Exactly solvable pieces for the spin-1 Heisenberg model on the Union Jack lattice, J = (1, 1)

Spins 1 sit on the infinite Union Jack lattice (the dual of the tiling 4.8²). Its 2D cell has two sites (A, B), and A(1,0) is A shifted by (1,0) cells. Each cell's six bonds form two symmetry classes:
class 1, J₁ = 1: A–A(1,0), A–A(0,1) (making a connected net)
class 2, J₂ = 1: A–B, A–B(1,0), A–B(0,−1), A–B(1,−1) (making a connected net)
H = Σ J Sᵢ·Sⱼ counts each bond once, with ħ = 1. Bound the ground-state energy per site, e.

Decimal bounds are rounded outwards (lower ones down, upper ones up). Gaps and percentages come from the printed numbers.

Let cₖ be the mean of ⟨S·S⟩ over class k. The classes have 1 and 2 bonds per site, so e = c₁ + 2c₂. An operator inequality on a small piece, averaged over its symmetry copies, constrains c₁ and c₂ in any state. Minimizing e under such constraints gives a lower bound. A piece's sites are numbered as listed, and a sum of spins shares its letter with its quantum number.

Single bonds allow −2 ≤ c₁, c₂ ≤ 1, so e ≥ −6, with the optimum c = (−2, −2).

Stars.
(a) On the four-arm star {A, B, B(1,0), B(0,−1), B(1,−1)}, K = S₂+S₃+S₄+S₅ and T = S₁+K give S₁·K = (1/2)T(T+1) − (1/2)K(K+1) − 1, with minimum −5 at (K, T) = (4, 3) (next −4 at (3, 2), then −3 at (2, 1)). Its four bonds of class 2 give 4c₂ ≥ −5, which the last optimum's −8 violates.
(b) On the eight-arm star {A, B, A(1,0), A(−1,0), A(0,1), A(0,−1), B(1,0), B(0,−1), B(1,−1)}, K = S₂+…+S₉ and T = S₁+K give S₁·K = (1/2)T(T+1) − (1/2)K(K+1) − 1, with minimum −9 at (K, T) = (8, 7) (next −8 at (7, 6), then −7 at (6, 5)). Its bonds 1–3, 1–4, 1–5, 1–6 (class 1) and 1–2, 1–7, 1–8, 1–9 (class 2) give 4c₁ + 4c₂ ≥ −9, which the last optimum's −16 violates.
By (a) and (b), e = (1/4)(4c₂) + (1/4)(4c₁ + 4c₂) ≥ −5/4 − 9/4 = −7/2, now at c = (−1, −5/4).

Simplices.
(c) On the triangle {A, B, A(0,1)}, T = S₁+S₂+S₃ gives S₁·S₂ + S₁·S₃ + S₂·S₃ = (1/2)T(T+1) − 3, with minimum −3 at T = 0 (next −2 at 1, then 0 at 2). Its bonds 1–3 (class 1) and 1–2, 2–3 (class 2) give c₁ + 2c₂ ≥ −3, which the last optimum's −7/2 violates.
By (c), e = (c₁ + 2c₂) ≥ −3, now at c = (−5/4, −7/8).

Complete multipartite pieces gain nothing, as c = (−5/4, −7/8) still satisfies all 4 inequalities kept for these pieces, which aren't listed here.

Pieces with weighted inner bonds.
(d) On the square pyramid {B, A, A(−1,1), A(−1,0), A(0,1)}, K = S₂+S₃, L = S₄+S₅, M = K+L and T = S₁+M give 3S₁·M + K·L = (3/2)T(T+1) − M(M+1) − (1/2)L(L+1) − (1/2)K(K+1) − 3, with minimum −12 at (K, L, M, T) = (2, 2, 2, 1) and (2, 2, 3, 2) (next −11 at (2, 2, 1, 0) and (2, 2, 4, 3)). Its bonds 2–4, 2–5, 3–4, 3–5 (class 1) and 1–2, 1–3, 1–4, 1–5 (class 2), counted with their weights, give 4c₁ + 12c₂ ≥ −12, which the last optimum's −31/2 violates.
(e) On the four-triangle windmill {A, B, A(−1,0), A(1,0), B(1,−1), A(0,1), B(1,0), A(0,−1), B(0,−1)}, K = S₂+S₃, L = S₄+S₅, M = S₆+S₇, N = S₈+S₉, P = K+L+M+N and T = S₁+P give 2S₁·P + S₈·S₉ + S₆·S₇ + S₄·S₅ + S₂·S₃ = T(T+1) − P(P+1) + (1/2)N(N+1) + (1/2)M(M+1) + (1/2)L(L+1) + (1/2)K(K+1) − 10, with minimum −14 at (K, L, M, N, P, T) = (1, 1, 1, 1, 4, 3), (1, 1, 1, 2, 5, 4), (1, 1, 2, 2, 6, 5), (1, 2, 2, 2, 7, 6) and (2, 2, 2, 2, 8, 7) (next −13), up to swapping like groups of sites. Its four class-1 and eight class-2 bonds, counted with their weights, give 8c₁ + 12c₂ ≥ −14, which the last optimum's −41/2 violates.
By (d) and (e), e = (1/12)(4c₁ + 12c₂) + (1/12)(8c₁ + 12c₂) ≥ −1 − 7/6 = −13/6, now at c = (−1/2, −5/6).

Trial states give upper bounds.
Put B down and A up in every cell. Then 0 of 2 and 4 of 4 bonds are antiparallel, so c = (1, −1) and e ≤ −1.
On each antiparallel bond, with i up and j down, now apply exp(−2iθ SˣᵢSʸⱼ), and write s = sin θ, u = cos θ. These gates commute, and a partner of spin S shortens a site's mean spin by u^(2S). Summing 2S over a site's partners gives m = 8. With g = uᵐ⁻¹, a gated bond's ⟨S·S⟩ is multiplied by gᵢgⱼ + s(gᵢ + gⱼ), and any other's by u^(2S) for each partner that its ends don't share:
  c₁ = u⁸
  c₂ = −u¹⁴ − 2su⁷
At s = 0.18, c ≈ (0.8766, −1.1149) and e ≤ −1.3532.
Or isolate the braced square {A, A(0,1), B, B(1,0)}, repeated by (1,1) and (1,−1). Rotation-averaged ground states make all other bonds vanish. On {A, A(0,1), B, B(1,0)}, K = S₃+S₄ and T = S₁+S₂+K give S₁·S₂ + S₁·K + S₂·K = (1/2)T(T+1) − (1/2)K(K+1) − 2, with minimum −5 at (K, T) = (2, 0). So e ≤ (−5)/4 = −5/4 = −1.25.

Each row keeps the pieces above it, except in the last column. Gaps run from the exact fractions above to the −1.3532 of the gated state, relative to its magnitude.
pieces added | inequalities kept for these pieces (the strongest for each left side) | e ≥ | gap | e ≥ from these and single bonds
single bonds | 4 | −6.0000 | 343% | −6.0000
stars | 7 | −3.5000 | 159% | −3.5000
simplices | 1 | −3.0000 | 122% | −3.0000
complete multipartite pieces | 4 | −3.0000 | 122% | −4.2500
pieces with weighted inner bonds | 37 | −2.1667 | 60% | −2.1667
The last column also rests on:
  4c₂ ≥ −6, from equal weights on the square {A, A(1,0), B(1,0), B(1,−1)} (opposite corners first)
  4c₁ + 2c₂ ≥ −8, from equal weights on the complete bipartite graph of 2 + 3 sites {A, A(1,1), A(1,0), A(0,1), B(1,0)}
  for complete multipartite pieces, e = (3/8)(4c₂) + (1/4)(4c₁ + 2c₂) ≥ −9/4 − 2 = −17/4
Of the inequalities kept in all rows together, 42 aren't printed above, as no bound in the table needs them.

So −2.1667 ≤ e ≤ −1.3532. The gated state leaves slack 2.1276 in (d) and 7.6340 in (e). Multiplied by 1/12 and 1/12, that is 22% and 78% of the gap of 0.8135. With e ≤ −1.3532, single bonds and the lettered inequalities force −1.250 ≤ c₂ ≤ 0.324.

Varying J₂ alone also uses:
  4c₁ ≥ −5, from equal weights on the four-arm star {A, A(1,0), A(−1,0), A(0,1), A(0,−1)}
  2c₁ + 8c₂ ≥ −8, from weights 2 (1–2, 1–3, 1–4, 1–5) and 1 (2–3, 4–5) on the bow tie {B, A, A(0,1), A(−1,0), A(−1,1)}
The bound is then a broken line:
J₂ | optimal c | e ≥
0 to 3/4 | (−5/4, −1/3) | −5/4 − (2/3)J₂
3/4 to 3/2 | (−1/2, −5/6) | −1/2 − (5/3)J₂
3/2 to 2 | (0, −1) | −2J₂